Quantum bond vibrations in an acyclic C₁₀H₁₂²⁺ skeleton

In a Su–Schrieffer–Heeger model without Coulomb terms, 8 π electrons in all, each of spin ½, move on 10 carbon atoms, bonded along 1–2–3–4–5–6–7–8, 5–10, 6–9. The one-electron matrix h has −t on each of the 9 bonds, and each t is the coordinate of its own untruncated oscillator, with the potential (t − 1)²/κ and the quantum ω. In units of an unstrained bond's hopping, κ = 0.5 and ω = 0.1. Enclose the ground energy E, counted from the free oscillators' zero-point energy.

Bounds are rounded outwards (lower ones down, upper ones up), and both terms of a bond's energy are rounded so as to lower it. The tables' gaps come from the printed numbers.

At t = 1, det(x + h) = (x² − x − 1)(x² + x − 1)(x⁶ − 6x⁴ + 7x² − 1). The occupied Hückel levels are −2.119, −1.618, −1.159, −0.618, which before rounding give −11.029. A Lewis structure that doubles 1–2, 3–4, 5–10, 6–9, at t = 1.5, gives E ≤ −4·2.5 = −10.

At any geometry the electrons' energy is at least −tr|X| − 2μ, with X = h − μ, and tr|X| ≤ tr(A + XA⁻¹X)/2 for every matrix A > 0. That is quadratic in the t's, so H lies above a set of softened harmonic oscillators. For μ = 0 and a diagonal A, each atom adds −A/2. A bond gains −ct², with c the mean of 1/A on its two atoms, and its ground energy is −c/(1 − κc) + (ω/2)(√(1 − κc) − 1).
A = 1.8, as in McClelland's bound, gives E ≥ −10·0.9 − 9(0.7693 + 0.0076) = −15.9921. Better, take A = 1.4 on the four atoms with one bond, 1.9 on the four atoms with two bonds and 2.3 on the two atoms with three bonds:
two bonds of type 1–2: c = 165/266, 1 − κc = 367/532, energy −0.8992 − 0.0085
two bonds of type 1–3: c = 185/322, 1 − κc = 459/644, energy −0.8062 − 0.0078
two bonds of type 2–2: c = 10/19, 1 − κc = 14/19, energy −0.7143 − 0.0071
two bonds of type 2–3: c = 210/437, 1 − κc = 332/437, energy −0.6326 − 0.0065
one bond of type 3–3: c = 10/23, 1 − κc = 18/23, energy −0.5556 − 0.0058
So E ≥ −(4·1.4 + 4·1.9 + 2·2.3)/2 − 2·0.9077 − 2·0.814 − 2·0.7214 − 2·0.6391 − 1·0.5614 = −15.6258.

From above, relaxing the bonds to t = 1 + κp, with p the bond order, moves the levels to −2.70, −2.12, −1.58, −0.92, at an elastic cost of 1.821. From the unrounded levels, that determinant gives E ≤ −12.824, and mixing in states with one phonon and one electron–hole pair gives E ≤ −12.852 (30 ms). The unrounded levels' HOMO–LUMO gap goes from 0.211 to 0.393. The tables give upper minus lower bound relative to the upper bound's gain over Hückel, here 1.823. The choice A = |X|, with μ at the Fermi level, makes the inequality exact at one geometry. At the relaxed one its diagonal is 1.26, 1.83, 1.68, 1.65, 2.07, 2.05, 1.79, 1.37, 1.25, 1.16. The first two rows are worked above, and the last bound is a separate certificate with a full matrix A.
A | E ≥ | gap
a number | −15.9921 | 172%
by number of bonds | −15.6258 | 152%
|X| with every t ≈ 1.31 | no bound: the oscillators are unstable | undefined
|X| at the relaxed geometry | no bound: the oscillators are unstable | undefined
optimized (20 ms) | −13.007 | 8.5%

The optimized A leaves frequencies of 0.41, 0.45, 0.50, 0.58, 0.62, 0.72, 0.81, 0.83, 0.86 times ω. Against the determinant it loses 0.183, 11% of that in the potential's minimum and 89% in zero-point energy, while the phonon admixture gains 0.028. Uncertified:
bonds | Hückel p | relaxed t | mean t in the lower bound
1–2 | 0.72 | 1.35 | 1.36
2–3 | 0.61 | 1.31 | 1.30
3–4 | 0.57 | 1.25 | 1.27
4–5 | 0.59 | 1.32 | 1.29
5–6 | 0.44 | 1.19 | 1.20
5–10 | 0.55 | 1.27 | 1.29
6–7 | 0.43 | 1.18 | 1.20
6–9 | 0.72 | 1.41 | 1.37
7–8 | 0.88 | 1.46 | 1.43

one change | range of relaxed t | E ≥, relaxed A | E ≥, optimized A | E ≤ | gap
ω = 0.03 | as above | unstable | −12.886 | −12.833 | 2.9%
ω = 0.3 | as above | unstable | −13.292 | −12.897 | 21%
ω = 0.5 | as above | unstable | −13.536 | −12.933 | 32%
ω = 1 | as above | unstable | −14.064 | −13.001 | 54%
κ = 0.1 | 1.04 to 1.09 | −11.432 | −11.429 | −11.391 | 10%
κ = 0.2 | 1.08 to 1.18 | −11.833 | −11.826 | −11.755 | 9.8%
κ = 0.3 | 1.12 to 1.27 | −12.234 | −12.220 | −12.119 | 9.3%
κ = 1.2 | 1.35 to 2.15 | unstable | −15.803 | −15.460 | 7.7%
κ = 1.5 | 1.41 to 2.44 | unstable | −17.038 | −16.596 | 7.9%